3 particles with the Riesz repulsion 1/r⁶ in a periodic 3D cell

3 identical classical particles lie in a periodic cell of volume 3, which is the primitive cell of a bcc lattice. They and their images interact by v(r) = 1/r⁶. Enclose e₀, the least value of the energy per particle e.

Bounds, including those on the frustration, are rounded outwards (lower ones down, upper ones up). Gaps come from the printed bounds.

The edges are 1.574, 1.574, 1.574, and the wave exp(2πik·x) with indices (n₁ n₂ n₃) has k² = q/1.651, where q = n₁² + n₂² + n₃² + n₁n₂ + n₁n₃ + n₂n₃. Take Ewald's split v = s + w with s = ∫ exp(−τr²) τ² dτ/Γ(3) over τ > π, and let a hat denote the Fourier transform. Then e = b + ½ Σ s(r) + ½ Σ m ŵ(k). The first sum is over a particle's partners and images, averaged over particles, and the second over k ≠ 0, with m = |Σ exp(2πik·x)|²/9. The constant is b = [ŵ(0) − w(0)]/2 = 2.5839. Both sums are nonnegative, and a particle's own images give 0.00447, so e₀ ≥ 2.58.

A Bravais lattice fits if its reciprocal basis has integer indices with determinant ±3. The best found are:
basis | q | first three r (partners) | ½ Σ s | ½ Σ m ŵ | e, at most
(1 0 0) (1 −1 −1) (0 1 −2) | 1, 2, 3 | 0.857 (2), 1.004 (4), 1.354 (4) | 2.2863 | 0.6851 | 5.556
(1 0 0) (0 1 −1) (1 −1 −2) | 1, 1, 5 | 0.606 (2), 1.211 (2), 1.32 (8) | 18.14 | 1.29 | 22.1
(1 0 0) (0 1 0) (1 1 −3) | 1, 1, 6 | 0.525 (2), 1.049 (2), 1.484 (6) | 45.5 | 1.8 | 49.9
The best of 303 numerical descents is lower by 0.869. Its fractional coordinates are about (0 0 0), (0.5 0.25 0.75), (0.5 0.75 0.25). A particle's nearest partners average 1.33 at 0.91, 5.33 at 1.02 and 2.67 at 1.28, and its verified energy gives e₀ ≤ 4.687.

Following Delsarte and Yudin, move a function g(x) = Σ g_k cos(2πk·x)/3 from the first sum to the second. Both stay nonnegative if g lies below s summed over images and g_k ≥ −ŵ(k), and the bound rises by [g₀ − g(0)]/2. Linear programs find g, and Taylor bounds on boxes prove the inequality. Gaps are relative to the 2.10 between b and the upper bound. Unused waves have g_k = 0, so their ½ Σ m ŵ is dropped, which is listed for the best trial on the same scale. The relaxed (dual) optimum can give an unused wave an impossible m ≤ −0.002, and the first with k² < 5.5 is named.
q up to | waves | lower bound | gap | dropped | violated | seconds
1 | 12 | 4.332 | 17% | 7.4% | m(3 −1 −1) = −0.33 | 0.08
2 | 18 | 4.429 | 12% | 1.6% | m(3 −1 −1) = −0.33 | 0.08
4 | 54 | 4.473 | 10% | under 0.1% | m(3 −1 −1) = −0.33 | 0.09
6 | 86 | 4.629 | 2.8% | under 0.1% | – | 0.2
8 | 140 | 4.629 | 2.8% | under 0.1% | – | 0.2
So 4.629 ≤ e₀ ≤ 4.687.

The waves of the best certificate, with m averaged over those related by symmetry (uncertified; 0 means zero within the solvers' tolerance):
indices | number | q | k | ŵ | ŵ + g_k | m, relaxed | m, trial
(1 0 0) | 12 | 1 | 0.778 | 0.587 | 0 | 0.11 | 0.11
(1 1 −1) | 6 | 2 | 1.101 | 0.0577 | 0 | 0.65 | 0.70
(2 0 −1) | 24 | 3 | 1.348 | 0.00647 | 0 | 0.45 | 0.41
(2 0 0) | 12 | 4 | 1.557 | 0.000775 | 0 | 0.32 | 0.41
(2 1 −1) | 24 | 5 | 1.740 | 9.67×10⁻⁵ | 0 | 0.12 | 0.11
(3 −1 −1) | 8 | 6 | 1.906 | 1.24×10⁻⁵ | 0.12 | 0 | 0.11
(3 0 −1) | 48 | 7 | 2.059 | 1.62×10⁻⁶ | 0 | 0.43 | 0.41
(2 2 −2) | 6 | 8 | 2.201 | 2.16×10⁻⁷ | 0 | 0.74 | 1
Over all waves, and from unrounded values, the trial's ½ Σ (ŵ + g_k) m is 91% of the gap, with 91% from (3 −1 −1), and its pairs' s − g is the rest.

The infinite fcc crystal has e = 3.613. This cell provably frustrates it, by between 1.01 and 1.08 per particle.